Weighted Anderson clusters for the spin-(1, ½) Heisenberg sawtooth chain

Each cell n ∈ ℤ has spins aₙ and bₙ of lengths 1 and ½ (ħ = 1), and

H = Σₙ [aₙ·bₙ + bₙ·aₙ₊₁ + 2 aₙ·aₙ₊₁].

Bound the ground-state energy per cell, e, by sharing each coupling among its copies in a finite cluster, equally and then optimally.

Gaps come from the printed, rounded bounds.

If the translates of K add up to H, then e is at least K's lowest level. All bounds are verified and rounded outwards. On the consecutive sites a₁, b₁, a₂, equal shares give

K = a₁·b₁ + b₁·a₂ + 2 a₁·a₂.

For total spin ½, with a₁ + b₁ of length ½ or 3/2, the matrix is [[−10/3, −√2/3], [−√2/3, −11/3]]. The sectors of K begin at −4 for total spin ½ (2 multiplets), −1.5 for 3/2 (2) and 3 for 5/2 (1). So e ≥ −4.

On the consecutive sites a₁, b₁, a₂, b₂, a₃ (written a₁…a₃), equal shares give

K = (1/2) (a₁·b₁ + a₂·b₂ + b₁·a₂ + b₂·a₃) + a₁·a₂ + a₂·a₃.

For total spin 0, with a₁ + b₁ and a₁ + b₁ + a₂ of lengths (½, ½), (3/2, ½), (½, 3/2) or (3/2, 3/2), the matrix is [[−10/3, −√2/6, −√2/6, 0], [−√2/6, −7/4, 0, −√5/6], [−√2/6, 0, −7/4, −√5/6], [0, −√5/6, −√5/6, −7/6]]. The sectors of K begin at −(17 + √105)/8 ≈ −3.406 for total spin 0 (4 multiplets), −3.174 for 1 (9), −2.927 for 2 (8), −0.443 for 3 (4) and 3 for 4 (1). So e ≥ −3.406.

The lowest multiplet has ⟨a₁·b₁⟩ = −0.96 and ⟨a₂·b₂⟩ = 0.44; ⟨b₁·a₂⟩ = 0.44 and ⟨b₂·a₃⟩ = −0.96. To first order, moving part of a positive coupling to a copy with a higher mean raises the level. Optimizing and rounding gives

K = 0.4 a₁·b₁ + 0.6 a₂·b₂ + 0.6 b₁·a₂ + 0.4 b₂·a₃ + a₁·a₂ + a₂·a₃.

For total spin 0, with a₁ + b₁ and a₁ + b₁ + a₂ of lengths (½, ½), (3/2, ½), (½, 3/2) or (3/2, 3/2), the matrix is [[−46/15, −2√2/15, −2√2/15, 0], [−2√2/15, −9/5, 0, −2√5/15], [−2√2/15, 0, −9/5, −2√5/15], [0, −2√5/15, −2√5/15, −4/3]]. The sectors of K begin at −(21 + √105)/10 ≈ −3.125 for total spin 0, −3.097 for 1, −3.118 for 2, −0.531 for 3 and 3 for 4. So e ≥ −3.125. This cluster's −3.121 in the table below uses the shares before rounding.

Matrix-product states of bond dimension χ give e ≤ −2.758 (χ = 2), −2.841 (χ = 4), −2.895 (χ = 8), −2.903 (χ = 16) and −2.909 (χ = 32 to 48). For 10 of the 16 clusters tried, picked by their results, the table has the lower bound with equal shares, that level's total spin, and the bound with optimized shares. A gap is the distance to −2.909 as a fraction of |e| ≈ 2.909.

cluster | spins | states | equal shares | total spin | gap | optimized | gap | time
a₁b₁a₂ | 3 | 18 | −4 | ½ | 38% | −4 | 38% | 0.01 s
a₁…b₂ | 4 | 36 | −4.205 | 1 | 45% | −4 | 38% | 0.01 s
a₁…a₃ | 5 | 108 | −3.406 | 0 | 17% | −3.121 | 7.3% | 0.01 s
a₁…b₃ | 6 | 216 | −3.527 | ½ | 21% | −3.121 | 7.3% | 0.03 s
a₁…a₄ | 7 | 648 | −3.243 | ½ | 11% | −3.102 | 6.6% | 0.04 s
a₁…b₄ | 8 | 1296 | −3.351 | 0 | 15% | −3.102 | 6.6% | 0.2 s
b₁…b₅ | 9 | 2592 | −3.433 | ½ | 18% | −3.102 | 6.6% | 0.2 s
a₁…a₅ | 9 | 3888 | −3.157 | 0 | 8.5% | −2.991 | 2.8% | 0.4 s
a₁…b₅ | 10 | 7776 | −3.251 | ½ | 12% | −2.991 | 2.8% | 1 s
b₁…b₆ | 11 | 15552 | −3.318 | 0 | 14% | −2.991 | 2.8% | 22 s

So −2.991 ≤ e ≤ −2.909. The lower bound comes from the row a₁…a₅, by a separate certificate that is not printed. Optimized, a₁…a₃ already beats the −3.157 of nine spins with equal shares. The cluster b₁…b₅, which cuts a₁·b₁, a₁·a₂ on the left and b₅·a₆, a₅·a₆ on the right, leaves an optimized gap of 0.193, which is 2.4 times the 0.082 of a₁…a₅, which cuts b₀·a₁, a₀·a₁ on the left and a₅·b₅, a₅·a₆ on the right. On b₁…b₅ optimizing gains 0.331. With the rest kept equal, reweighting aₙ·bₙ and bₙ·aₙ₊₁ alone recovers 76% of the unrounded gain; aₙ·aₙ₊₁ alone, 4% (separate gains need not add up).

On a₁…a₅, the rounded shares below, listed from left to right, prove e ≥ −2.997. This cluster's −2.991 in the table above uses the shares before rounding. At the optimum, some state of the lowest level gives all copies of a term one mean. The means are uncertified.

term | copies' means at equal shares | new shares | common mean at the optimum | trial state
aₙ·bₙ | −0.94, −0.17, −0.06, 0.44 | 0.12, 0.34, 0.34, 0.2 | −0.127 | −0.119
bₙ·aₙ₊₁ | 0.44, −0.06, −0.17, −0.94 | 0.2, 0.34, 0.34, 0.12 | −0.127 | −0.119
aₙ·aₙ₊₁ | −1.44, −1.35, −1.35, −1.44 | 0.32, 0.68, 0.68, 0.32 | −1.369 | −1.336

Periodic rings have the uncertified energies per cell −3.0971 for 4 cells (below [−2.991, −2.909]), −2.8132 for 5 (above) and −2.9642 for 6 (inside).

With coupling J on aₙ·aₙ₊₁, the cluster a₁…a₃ has these rounded best shares. The upper bounds use χ ≤ 16.

J | equal-share bound | shares of aₙ·bₙ | bₙ·aₙ₊₁ | aₙ·aₙ₊₁ | e ≥ | e ≤
0.5 | −1.412 | 0.45, 0.55 | 0.55, 0.45 | 0.25, 0.25 | −1.362 | −1.263
1 | −2 | 0.4, 0.6 | 0.6, 0.4 | 0.5, 0.5 | −1.763 | −1.655
3 | −4.865 | 0.4, 0.6 | 0.6, 0.4 | 1.5, 1.5 | −4.586 | −4.265
4 | −6.341 | 0.4, 0.6 | 0.6, 0.4 | 2, 2 | −6.066 | −5.648